A sum of squares for a compass model in a field on an infinite stub chain

Each site has a spin ½ with Pauli matrices X, Y, Z, and a string is a product of these. H is the sum of h over all shifts of the site numbers by multiples of 3. Enclose the ground-state energy per cell, e₀, for
  (a) h = Y₁Y₂ + Z₁Z₃ + X₃X₄ − Y₁ − Y₂ − Y₃
  (b) h = 4X₁X₂ + 3Y₁Y₃ + 2Z₃Z₄ − X₁ − X₂ − X₃
  (c) h = 4X₁X₂ + 2Y₁Y₃ + 2Z₃Z₄ − X₁ − X₂ − X₃

Bounds are rounded outwards (lower ones down, upper ones up). Unless stated otherwise, percentages come from the rounded numbers as printed.

(a) Giving each term its own lowest eigenvalue, e₀ ≥ −6. The aim is to write the energy as a constant plus squares A†A, whose means cannot be negative. H is unchanged by shifts. Average the ground state over them, and write ≃ between operators that then have equal means. In A†A, two strings with real coefficients leave a cross term only if they commute, and a relative factor i reverses that. Take
  A₁ = 1 + Y₁Y₂ − Y₁ − Y₂
    A₁² = 4 + 4Y₁Y₂ − 4Y₁ − 4Y₂
  A₂ = 3 + 5Z₁Z₃ + 3iZ₁X₃ + 3iZ₁Y₃X₄
    A₂†A₂ = 52 + 30Z₁Z₃ − 30Y₃ + 30X₃X₄
Let W = 15A₁² + 2A₂†A₂, and compare it with the energy term by term:
operator | coefficient in W | in 60h
Y₁Y₂ | 15·4 = 60 | 60
Z₁Z₃ | 2·30 = 60 | 60
X₃X₄ | 2·30 = 60 | 60
Y₁ | 15·(−4) = −60 | −60
Y₂ | 15·(−4) = −60 | −60
Y₃ | 2·(−30) = −60 | −60
1 | 15·4 + 2·52 = 164 | 0
So 60h ≃ W − 164. As ⟨W⟩ ≥ 0, e₀ ≥ −41/15 ≥ −2.7334.

For an upper bound, take these blocks side by side (unnormalized, with Z = 1 on ↑), repeated every three sites:
  (2 + 2i)|↑↑⟩ − 5|↑↓⟩ + (3 + 4i)|↓↑⟩ − 3|↓↓⟩ on sites 1 and 3, with ⟨X₁⟩ = 58/67, ⟨Y₁⟩ = 4/67, ⟨X₃⟩ = −38/67, ⟨Y₃⟩ = 44/67, ⟨Z₁Z₃⟩ = −33/67
  |↑⟩ + i|↓⟩ on site 2, with ⟨Y₂⟩ = 1
A term's mean is the product of its parts' means in the blocks. This gives ⟨h⟩ = 4/67 − 33/67 + (−38/67)·(58/67) − 4/67 − 1 − 44/67 ≤ −2.6402.

Hence −2.7334 ≤ e₀ ≤ −2.6402, a gap of 3.5% of the trial energy's depth below the spectrum's mean (at 0). A ring of 12 sites gives −2.680 (uncertified). Of the unrounded lower bound's slack in that ring, in shares rounded to add up, the squares in turn hold 0%, 100%.

(b) Term by term, e₀ ≥ −12. Average as before. Take
  A₁ = 2 + 2X₄X₅ + iY₃Z₄
    A₁†A₁ = 9 + 8X₄X₅ + 4Y₃Y₄X₅ ≃ 9 + 8X₁X₂ + 4Y₃Y₄X₅
  A₂ = 8 + 4Y₁Y₃ + 6Z₃Z₄ − 3X₃ + 2iZ₃Y₄X₅
    A₂†A₂ = 129 + 64Y₁Y₃ + 96Z₃Z₄ − 48X₃ − 16Y₁X₃Y₄X₅ + 24X₄X₅ − 12Y₃Y₄X₅ ≃ 129 + 64Y₁Y₃ + 96Z₃Z₄ − 48X₃ − 16Y₁X₃Y₄X₅ + 24X₁X₂ − 12Y₃Y₄X₅
  A₃ = 1 + X₁X₂ − X₁ − X₂
    A₃² = 4 + 4X₁X₂ − 4X₁ − 4X₂
  A₄ = 5 + 8Y₁Y₃ − 6iZ₁X₂Y₃ − iZ₃Y₄X₅
    A₄†A₄ = 126 + 80Y₁Y₃ + 96X₁X₂ + 16Y₁X₃Y₄X₅
Let W = 3A₁†A₁ + A₂†A₂ + 12A₃² + A₄†A₄:
operator | in W | in 48h
X₁X₂ | 3·8 + 24 + 12·4 + 96 = 192 | 192
Y₁Y₃ | 64 + 80 = 144 | 144
Z₃Z₄ | 96 | 96
X₁ | 12·(−4) = −48 | −48
X₂ | 12·(−4) = −48 | −48
X₃ | −48 | −48
Y₃Y₄X₅ | 3·4 − 12 = 0 | 0
Y₁X₃Y₄X₅ | −16 + 16 = 0 | 0
1 | 3·9 + 129 + 12·4 + 126 = 330 | 0
So 48h ≃ W − 330. Thus e₀ ≥ −55/8 = −6.875.

For an upper bound, take these blocks side by side, repeated every three sites:
  |↑↑⟩ + 2|↑↓⟩ − 2|↓↑⟩ − |↓↓⟩ on sites 1 and 3, with ⟨X₁⟩ = −4/5, ⟨Z₁⟩ = ⟨Z₃⟩ = 0, ⟨X₃⟩ = 4/5, ⟨Y₁Y₃⟩ = −3/5
  |↑⟩ + |↓⟩ on site 2, with ⟨X₂⟩ = 1
This gives ⟨h⟩ = 4·(−4/5) + 3·(−3/5) + 4/5 − 1 − 4/5 = −6.

Hence −6.875 ≤ e₀ ≤ −6, a gap of 15% of the trial energy's depth below the spectrum's mean (at 0). A ring of 12 sites gives −6.326. The squares hold 18%, 51%, 0%, 31%.

(c) Term by term, e₀ ≥ −11. Average as before. Take
  A₁ = 5 + 9Y₁Y₃ − 9iZ₁X₂Y₃ − 2iZ₃Y₄X₅
    A₁†A₁ = 191 + 90Y₁Y₃ + 162X₁X₂ + 36Y₁X₃Y₄X₅
  A₂ = 6 + 6X₄X₅ − 2X₄ − 3X₅ + 2iY₃Z₄
    A₂†A₂ = 89 + 84X₄X₅ − 60X₄ − 60X₅ + 24Y₃Y₄X₅ − 8Y₃Y₄ ≃ 89 + 84X₁X₂ − 60X₁ − 60X₂ + 24Y₃Y₄X₅ − 8Y₃Y₄
  A₃ = 5Z₃ + 4Z₄ − 2iY₃ − 2iY₁X₃ + 2iY₄X₅
    A₃†A₃ = 53 + 40Z₃Z₄ − 20X₃ + 20Y₁Y₃ + 16X₄X₅ − 8Y₃Y₄X₅ − 8Y₁X₃Y₄X₅ ≃ 53 + 40Z₃Z₄ − 20X₃ + 20Y₁Y₃ + 16X₁X₂ − 8Y₃Y₄X₅ − 8Y₁X₃Y₄X₅
Let W = 2A₁†A₁ + 3A₂†A₂ + 9A₃†A₃:
operator | in W | in 180h
X₁X₂ | 2·162 + 3·84 + 9·16 = 720 | 720
Y₁Y₃ | 2·90 + 9·20 = 360 | 360
Z₃Z₄ | 9·40 = 360 | 360
X₁ | 3·(−60) = −180 | −180
X₂ | 3·(−60) = −180 | −180
X₃ | 9·(−20) = −180 | −180
Y₁X₃Y₄X₅ | 2·36 + 9·(−8) = 0 | 0
Y₃Y₄X₅ | 3·24 + 9·(−8) = 0 | 0
Y₃Y₄ | 3·(−8) = −24 | 0
1 | 2·191 + 3·89 + 9·53 = 1126 | 0
So 180h ≃ W − 1126 + 24Y₃Y₄. As ⟨W⟩ ≥ 0 and no string's mean exceeds 1 in size, e₀ ≥ (−1126 − 24)/180 = −115/18 ≥ −6.3889.

For an upper bound, start from the uniform mixture with X₁ = X₃ = 1, X₁X₂ = −1, repeated every three sites. With c = cos θ and s = sin θ, U = exp(iθG/2) has U†PU = cP + i·sPG if P anticommutes with G. Apply U, with all its repeats, in turn for
  G = Z₃Y₄, c₁ = 24/25, s₁ = −7/25
  G = Z₁X₂Y₃, c₂ = 24/25, s₂ = −7/25
Only products of the fixed strings have nonzero means in the starting state, so ⟨X₁X₂⟩ = −c₁c₂ = −576/625, ⟨Y₁Y₃⟩ = c₁s₂ = −168/625, ⟨Z₃Z₄⟩ = s₁c₂ = −168/625, ⟨X₁⟩ = ⟨X₃⟩ = c₁c₂ = 576/625, ⟨X₂⟩ = −1. This gives ⟨h⟩ = 4·(−576/625) + 2·(−168/625) + 2·(−168/625) − 576/625 + 1 − 576/625 = −5.6048.

Hence −6.3889 ≤ e₀ ≤ −5.6048, a gap of 14% of the trial energy's depth below the spectrum's mean (at 0). A ring of 12 sites gives −5.864. The squares hold 40%, 9%, 35%, and the leftover terms 16%.